The monomer–dimer gas on a two-dimensional net with coordination 2, 3 and 4

The infinite net has sites A to E in each cell (r₁,r₂). The bonds are A–B(−1,0), A–E, A–E(0,−1), B–C, B–D, B–D(0,−1), C–D, D–E and their translates, where a bare letter means cell 0. Dimers cover bonds, no two sharing a site, with activity z = 1/2. Bound the pressure p = lim (ln Z)/N per site.

Bounds are rounded outwards (lower ones down, upper ones up). Gaps and percentages come from the printed numbers.

By Heilmann–Lieb the matching polynomial's roots are real, with squares x ≤ 4(4 − 1) = 12. So p is the mean of g(x) = ½ ln(1 + (1/2)x), whose derivatives alternate in sign. By Godsil, ⟨xᵏ⟩ counts closed walks of length 2k on the tree of self-avoiding paths.

From A or E, the paths of 1, 2, … steps number 3, 7, 17, 37, 76, and the closed walks of 2, 4, … steps 3, 3² + 3 + 2×2 = 16, 3³ + 2×3×7 + 3² + 2×2² + 17 = 103, then 730 and 5479.
From B or D, the paths of 1, 2, … steps number 4, 9, 17, 36, 80, and the closed walks of 2, 4, … steps 4, 4² + 2 + 1 + 2×3 = 25, 4³ + 2×4×9 + 2² + 1² + 2×3² + 17 = 176, then 1313 and 10144.
From C, the paths of 1, 2, … steps number 2, 6, 14, 30, 62, and the closed walks of 2, 4, … steps 2, 2² + 2×3 = 10, 2³ + 2×2×6 + 2×3² + 14 = 64, then 454 and 3400.
With one ring of 3 bonds per cell, the mean first departs from that on the tree of all non-reversing paths at k = 3: 628/5 − 6×1/5 = 622/5.

For k = 0, 1, …, the moments mₖ = ⟨xᵏ⟩ begin 1, 16/5, 92/5, 622/5, 908, 34646/5, 272174/5, 2182098/5. The means of (12 − x)xᵏ begin 44/5, 20, 482/5, 2924/5, 19834/5, 143578/5.

A Gauss, Radau or Lobatto rule replaces the spectrum by a few weighted nodes with the same moments up to order K, fixing none, one or both ends of x's range as nodes. The others are the roots of a polynomial that is orthogonal under the weight which vanishes at those ends. The rule integrates a Hermite interpolant of g, whose remainder has one sign, so rules with a node at 0 give lower bounds and the others upper bounds.
K = 1: Lobatto gives (11/15) g(0) + (4/15) g(12), so p ≥ 0.259.
   Gauss gives g(16/5), so p ≤ 0.478.
K = 2: Radau gives (51/115) g(0) + (64/115) g(23/4), so p ≥ 0.376.
   Radau gives (484/535) g(25/11) + (51/535) g(12) ≈ 0.3434 + 0.0927, so p ≤ 0.437.
K = 3: Lobatto gives (467/1205) g(0) + 0.5779 g(241/50) + (62/1795) g(12) ≈ 0 + 0.354 + 0.034, so p ≥ 0.388.
   Gauss, from the roots of 34x² − 273x + 248, gives 0.6371 g(1.044) + 0.3629 g(6.985) ≈ 0.134 + 0.273, so p ≤ 0.407.
K = 4: Radau, from the roots of 372x² − 3854x + 7699, gives 0.28718 g(0) + 0.45581 g(2.7028) + 0.25701 g(7.6575) ≈ 0 + 0.1949 + 0.2023, so p ≥ 0.3972.
   Radau, from the roots of 2802x² − 20114x + 15019, gives 0.5839 g(0.8465) + 0.40366 g(6.3319) + 0.01248 g(12) ≈ 0.10304 + 0.28800 + 0.01214, so p ≤ 0.4032.
K = 5: Lobatto, from the roots of 15019x² − 143508x + 252553, gives 0.2640 g(0) + 0.436694 g(2.32614) + 0.2949629 g(7.228957) + 0.004326 g(12) ≈ 0 + 0.168461 + 0.225528 + 0.004209, so p ≥ 0.3981.
   Gauss, from the roots of 2211x³ − 27840x² + 85373x − 35986, gives 0.45846 g(0.49971) + 0.346742 g(4.05019) + 0.194802 g(8.04168) ≈ 0.051125 + 0.191912 + 0.157166, so p ≤ 0.4003.
K = 6: Radau, from the roots of 89965x³ − 1338252x² + 5602309x − 5716299, gives 0.2136 g(0) + 0.36089 g(1.5093) + 0.271546 g(5.08200) + 0.15395 g(8.2840) ≈ 0 + 0.10146 + 0.17167 + 0.12604, so p ≥ 0.39917.
   Radau, from the roots of 2000345x³ − 23640018x² + 66130361x − 24262641, gives 0.4294 g(0.4308) + 0.343454 g(3.62883) + 0.22567 g(7.7583) + 0.001486 g(12) ≈ 0.04188 + 0.17770 + 0.17884 + 0.00145, so p ≤ 0.39987.

Gaps are relative to the last row's midpoint, p ≈ 0.399, and some odd K are skipped.
K | p ≥ | p ≤ | gap/p
6 | 0.39917 | 0.39987 | 0.18%
7 | 0.39928 | 0.39953 | 0.063%
8 | 0.399395 | 0.399485 | 0.023%
10 | 0.399424 | 0.399437 | 0.0033%
12 | 0.3994287 | 0.3994304 | 0.00043%
14 | 0.39942926 | 0.39942950 | 6.0×10⁻⁵%
These rules and 16 exact moments took 0.2 s. The Mayer series begins 4/5 − 23/20 + 311/120 − 227/32 ≈ −4.852, with growing terms. At K = 8, knowing only x ≤ 24 gives p ≤ 0.399505, and having no ceiling p ≤ 0.399526, which multiply the gap by 1.2 and 1.5.

The covered share of the sites is ρ = ⟨zx/(1 + zx)⟩. Its derivatives in x alternate too, and the rules without the top node are Padé approximants. These are the first few.
ρ ≤ 16z/(5 + 16z) ≤ 0.6154
ρ ≥ 64z/(20 + 115z) ≥ 0.4129
ρ ≤ (544z + 1240z²)/(170 + 1365z + 1240z²) ≤ 0.5007
ρ ≥ (5952z + 27440z²)/(1860 + 19270z + 38495z²) ≥ 0.4657
ρ ≤ (35376z + 242028z² + 179930z³)/(11055 + 139200z + 426865z² + 179930z³) ≤ 0.4798
K = 14 gives 0.4756662 ≤ ρ ≤ 0.4756692. The Bethe approximation, which ignores rings, gives p ≈ 0.4006, and that lies 0.29% of p above the upper bound.